Free energy of the Ising model with couplings of both signs on the square lattice with second neighbours

The infinite square lattice with second neighbours has a site at each integer (x,y). Sites that differ by (1,0) or (0,1) share a bond of type 1, and those that differ by (1,−1) or (1,1) share a bond of type 2. Each site has a spin + or −, and δᵢⱼ is 1 for equal spins and 0 otherwise. The Boltzmann weight has a factor (3/4)^δᵢⱼ for each bond of type 1 and (3/2)^δᵢⱼ for each bond of type 2. Up to a shift of the energy's zero, that is H = −ΣJσᵢσⱼ with βJ₁ = −0.144 and βJ₂ = 0.203. Bound κ = lim Z^(1/N), where Z sums these weights on a rectangle of N sites with free boundaries. The free energy per site is −kT ln κ.

Bounds are rounded outwards (lower ones down, upper ones up), and the gaps between them come from the printed numbers.

Let λₙ and μₙ be the growth factors of Z per row on an open strip and on a cylinder, with rows of n sites. Building Z column by column instead uses a matrix S that is symmetric, because the weights are mirror symmetric. Rayleigh's principle for S, with half of a strip as trial vector, gives κ^(n−m) ≥ λₙ/λₘ for odd m < n, and tr Sⁿ gives κⁿ ≤ μₙ for even n (Calkin–Wilf).

Each growth factor is the top eigenvalue of a transfer matrix T. Rows equivalent under spatial symmetry or exchanging + with − form one class. Entry (i, j) sums the weights of all rows of class j that can follow one of class i.

Strip of 1, on + alone: λ₁ = 7/4.
Strip of 2, on ++, +−: 256T = [435 576; 432 720], so λ₂ = (1155 + 3√119617)/512 ≈ 4.2824.
Cylinder of 2, joined both ways round, on ++, +−: 4096T = [8865 13824; 7776 23040], so μ₂ = (31905 + 1053√569)/8192 ≈ 6.9608.
Strip of 3, on +++, ++−, +−+: 16384T = [28899 74304 48384; 27864 75600 55296; 27216 82944 89856] maps (35, 37, 48) to (6083145, 6426648, 8334576), so 8334576/48 ≤ 16384λ₃ ≤ 6083145/35. Numerically, λ₃ ≈ 10.601.
Cylinder of 3, on +++, ++−: 262144T = [642033 2674944; 501552 3172608] maps (35, 39) to (126793971, 141286032), so 126793971/35 ≤ 262144μ₃ ≤ 141286032/39. Numerically, μ₃ ≈ 13.81956.

Each eigenvalue lies between a Rayleigh quotient and the largest ratio (Tv)ᵢ/vᵢ of a positive vector (Collatz–Wielandt), and what follows uses those enclosures unrounded, or the exact values. The table skips some odd n, takes the best m, and gives the least gap so far in ln κ over the estimated entropy, Δ ≈ 0.48 per site.
n | m | κ ≥ | κ ≤ | gap/Δ | time
2 | 1 | 2.4470 | 2.6384 | 16% | <0.01 s
3 | 1 | 2.4612 | – | 14% | <0.01 s
4 | 3 | 2.4834 | 2.5223 | 3.2% | <0.01 s
5 | 3 | 2.4849 | – | 3.1% | <0.01 s
6 | 5 | 2.4876 | 2.5018 | 1.2% | <0.01 s
8 | 7 | 2.4884 | 2.4950 | 0.55% | <0.01 s
10 | 9 | 2.4887 | 2.4922 | 0.29% | 0.01 s
12 | 11 | 2.4888 | 2.4908 | 0.17% | 0.04 s
14 | 13 | 2.4888 | 2.4900 | 0.10% | 0.2 s
16 | 15 | 2.48885 | 2.48954 | 0.058% | 0.8 s

Parity matters here: μ₃^(1/3) = 2.400 is below κ.

Altogether 0.91182 ≤ ln κ ≤ 0.91210. With all weights raised to the powers 1 ∓ 0.05, μ₁₆ gives κ ≤ 2.44070 and κ ≤ 2.54573. As ln κ is convex in that power, chords to κ ≥ 2.48885 bound its slope, the mean log weight per site: 0.390 ≤ ⟨ln w⟩ ≤ 0.452. So the entropy has 0.459 ≤ ln κ − ⟨ln w⟩ ≤ 0.523.